A particle in a convex pentagon

The vertices are A(0, 0), B(2, 1), C(3, 2), D(1, 3) and E(0, 1). Bound the lowest eigenvalue λ of the continuum −∇² with hard walls.

Bounds are rounded outwards (lower ones down, upper ones up), and mean energies are rounded up. Gaps and errors come from the printed bounds.

Each side has a linear function d that vanishes on it, and a point's distance from it is d/|∇d|.

side | function | length | value at (5/4, 7/4) | length/distance
AB | d₁ = 2y − x | √5 | 9/4 | 20/9
BC | d₂ = y + 1 − x | √2 | 3/2 | 4/3
CD | d₃ = 7 − x − 2y | √5 | 9/4 | 20/9
DE | d₄ = 2x + 1 − y | √5 | 7/4 | 20/7
EA | d₅ = x | 1 | 5/4 | 4/5

The area is S = 4.5, the perimeter P = 9.1224, and the last column adds up to Q = 9.4349. As 5d₁ + 3d₃ + 4d₄ = 25, the inradius is R ≤ 25/(5√5 + 3√5 + 4√5) ≤ 0.9317. With j = 2.4048255… the first zero of J₀, the classical inequalities for convex regions give:

name | inequality | bound
Hersch | λ ≥ (π/2R)² | 2.842
Makai | λ ≥ (πP/4S)² | 2.534
Faber–Krahn | λ ≥ πj²/S | 4.037
Pólya–Szegő | λ ≤ j²Q/2S | 6.063
Pólya | λ ≤ (πP/2S)² | 10.14

Next, |∇ψ|² = (∂yψ)² + (∂xψ)². The longest chords in these directions are (5/2)×(0, 1) (between D and (1, 1/2)) and (5/2)×(1, 0) (between C and (1/2, 2)). On a chord t×v, the squared derivative along v costs at least π²/t², so λ ≥ π²(4/25 + 4/25) ≥ 3.158.

Barta's bound is the infimum of −∇²φ/φ for a positive φ. With φ = d₁ d₃ d₄^0.9 d₅^0.1 that ratio is

0.45/d₄² + 0.09/d₅² + 6/(d₁d₃) + 7.2/(d₁d₄) + 0.2/(d₁d₅) + 0.2/(d₃d₅) − 0.36/(d₄d₅).

Exact Bernstein coefficients on 18 triangles show it to be at least 3.13. At (1.4, 1.9), where d = (2.4, 1.5, 1.8, 1.9, 1.4), it is 3.142. This bound is below Faber–Krahn's.

Crouzeix–Raviart elements prove λ₂ ≥ 9.84, so Temple's bound is mean − variance/(9.84 − mean). The trial states are d₁d₂d₃d₄d₅ times a polynomial. The mean energy and variance below belong to the polynomial that is best for Temple, and Rayleigh's upper bound has its own.

degree | terms | mean | variance | Temple | Rayleigh | gap/Rayleigh | time
0 | 1 | 5.450 | 16.04 | 1.796 | 5.450 | 67% | 7 ms
1 | 3 | 5.389 | 11.513 | 2.802 | 5.217 | 46% | 8 ms
2 | 6 | 5.4873 | 9.142 | 3.386 | 5.125 | 34% | 10 ms
4 | 15 | 5.554 | 7.582 | 3.784 | 5.039 | 25% | 20 ms
6 | 28 | 5.432 | 6.415 | 3.976 | 5.019 | 21% | 30 ms
8 | 45 | 5.343 | 5.55 | 4.108 | 5.0113 | 18% | 50 ms

Lehmann–Goerisch with 586 quintic finite-element functions gives 5.003737 ≤ λ ≤ 5.003739. Measured from the latter, Temple's error at degree 8 is about 120 times Rayleigh's. At B, with 161.6°, ψ grows as r^1.11, but these polynomials as r².